Casimir bounds for spins 1/2 on an 8-site fragment of the triangular lattice

All 8 sites have spin s = 1/2. H = Σ J Sᵢ·Sⱼ over 11 bonds:
J = 4 on 1–4, 3–4, 3–6, 3–7, 4–5, 6–7, 7–8
J = 1 on 1–5, 2–3, 2–6, 4–7
Bound E₀, the lowest of its 256 energies, by splitting H into solvable pieces.

Bounds are rounded outwards (lower ones down, upper ones up). Gaps, the slack and its shares come from the printed numbers.

If H is a sum of pieces, E₀ is at least the sum of their lowest eigenvalues. S(A) sums the spins on the sites A, so S(A)² = Σ s(s+1) + 2Σ Sᵢ·Sⱼ. Two such spins of sizes a and b, coupled to c (written a ⊗ b → c), have S(A)·S(B) = [c(c+1) − a(a+1) − b(b+1)]/2. Images are under (1 5).

Minimizing each bond, E₀ ≥ −7×4×(1/2)×(1/2 + 1) − 4×(1/2)×(1/2 + 1) = −24. That would need S₃·S(2,4,6,7) = −4×0.75 = −3, below its minimum −1.5.

A star is a site with some of its neighbours. A linear program shares the couplings among stars:
  S₄·S(1,3,5,7) ≥ −(1/2)×(2 + 1) = −1.5
  0.5 S₃·S(2,4,6) ≥ −0.5×(1/2)×(3/2 + 1) = −0.625
  2.5 S₄·S(1,3,5) ≥ −2.5×(1/2)×(3/2 + 1) = −3.125
  4 S₇·S(3,6,8) ≥ −4×(1/2)×(3/2 + 1) = −5
  0.5 S₁·S(4,5) ≥ −0.5×(1/2)×(1 + 1) = −0.5; likewise S₅·S(1,4)
  0.5 S₃·S(2,6) ≥ −0.5×(1/2)×(1 + 1) = −0.5
  S₆·S(2,3) ≥ −(1/2)×(1 + 1) = −1
  2 S₃·S₆ ≥ −2×(1/2)×(1/2 + 1) = −1.5
Pairs in several pieces get their full J: 2.5 + 1 + 0.5 = 4 on 1–4, 3–4; 2×0.5 = 1 on 1–5, 2–3; 2 + 1 + 2×0.5 = 4 on 3–6 (and pairs equivalent by symmetry). So E₀ ≥ −1.5 − 0.625 − 3.125 − 5 − 2×0.5 − 0.5 − 1 − 1.5 = −14.25. No weights do better: ⟨Sᵢ·Sⱼ⟩ = −0.5 on 1–4, 1–5, 4–5; −0.25 on 2–3, 2–6, 3–4, 3–7, 4–7, 6–7; −0.75 on 3–6, 7–8 obeys all such inequalities at this energy. But it makes S(1,4,5)² = 2.25 + 2×(−3×0.5) = −0.75, below its minimum 0.75.

Adding triangles:
  3 S₄·S(1,3,5) ≥ −3×(1/2)×(3/2 + 1) = −3.75
  0.5 S(1,4,5)² ≥ 0.5×(1/2)×(3/2) = 0.375
  0.5 S(2,3,6)² ≥ 0.5×(1/2)×(3/2) = 0.375
  0.5 S(3,4,7)² ≥ 0.5×(1/2)×(3/2) = 0.375
  1.5 S(3,6,7)² ≥ 1.5×(1/2)×(3/2) = 1.125
  S₇·S(6,8) ≥ −(1/2)×(1 + 1) = −1
  3 S₇·S₈ ≥ −3×(1/2)×(1/2 + 1) = −2.25
Pairs in several pieces get their full J: 3 + 1 = 4 on 1–4, 3–4, 3–6, 3–7, 6–7, 7–8. Subtract the squares' s(s+1) terms, 9×0.75 = 6.75. So E₀ ≥ −3.75 + 0.375 + 0.375 + 0.375 + 1.125 − 1 − 2.25 − 6.75 = −11.5. Bicliques such as S(2,7)·S(3,6) gain nothing.

Any state's mean energy bounds E₀ from above. A collinear state with 2, 4, 7 down frustrates 1–5, 3–6, 4–7 and gives −6×1 − 2×0.25 + 2×0.25 + 1 = −5. In a coupled state Sᵢ acts as gᵢS(A) (projection theorem), with g = 1 at first. Joining A to B adds the energy K times the product S(A)·S(B), where K = Σ J gᵢgⱼ over the bonds between them:
  Align S(1,5) to 1: g = 1/2, inner bonds 1×0.25 = 0.25.
  Align S(2,4) to 1: g = 1/2.
  S₇ with S₈, 1/2 ⊗ 1/2 → 0: product (0 − 0.75 − 0.75)/2 = −0.75, K = 4, energy −3.
  S₃ with S₆, 1/2 ⊗ 1/2 → 0: product (0 − 0.75 − 0.75)/2 = −0.75, K = 4, energy −3.
  S(1,5) with S(2,4), 1 ⊗ 1 → 0: product (0 − 2 − 2)/2 = −2, K = 2×4×(1/2)×(1/2) = 2, energy −4.
So E₀ ≤ 0.25 − 2×3 − 4 = −9.75, with S = 0.

method | certified E₀ | relative gap to −10.308
11 bonds | ≥ −24.000 | 133%
+ 40 stars | ≥ −14.250 | 38%
+ 4 triangles | ≥ −11.500 | 12%
+ 2 bicliques | ≥ −11.500 | 12%
+ mixtures of S(A)², S(B)², S(A)·S(B) (0.1 s) | ≥ −11.001 | 6.7%
SDP, ⟨O†O⟩ ≥ 0 for O linear in the spins (22 moments, <0.1 s) | ≥ −16.305 | 58%
SDP, O quadratic (157 moments, <0.1 s) | ≥ −10.348 | 0.39%
collinear | ≤ −5.000 | 51%
coupled | ≤ −9.750 | 5.4%
diagonalization (blocks ≤ 28, <0.1 s) | −10.309 to −10.308 | 0

Uncertified ⟨Sᵢ·Sⱼ⟩, averaged over images, in the ground state (coupled state in brackets): −0.463 (−0.500) on 1–4, 0.250 (0.250) on 1–5, −0.254 (0.000) on 2–3, 0.179 (0.000) on 2–6, −0.270 (0.000) on 3–4, −0.608 (−0.750) on 3–6, 0.033 (0.000) on 3–7, −0.049 (0.000) on 4–7, −0.121 (0.000) on 6–7, −0.716 (−0.750) on 7–8. The last split's slack, −10.308 + 11.5 = 1.192, divides among its pieces by how far their means in that state (from unrounded correlations) exceed their minima:
piece | mean | minimum | share with images
0.5 S(3,4,7)² | 0.84 | 0.375 | 39%
1.5 S(3,6,7)² | 1.29 | 1.125 | 14%
S₇·S(6,8) | −0.837 | −1 | 14%
3 S₄·S(1,3,5) | −3.59 | −3.75 | 13%
3 S₇·S₈ | −2.15 | −2.25 | 8%
0.5 S(1,4,5)² | 0.448 | 0.375 | 6%
0.5 S(2,3,6)² | 0.442 | 0.375 | 6%

Diagonalization finds S = 0 for the ground state. It puts other total spins, led by 1, above −10.270, so at least 0.038 higher.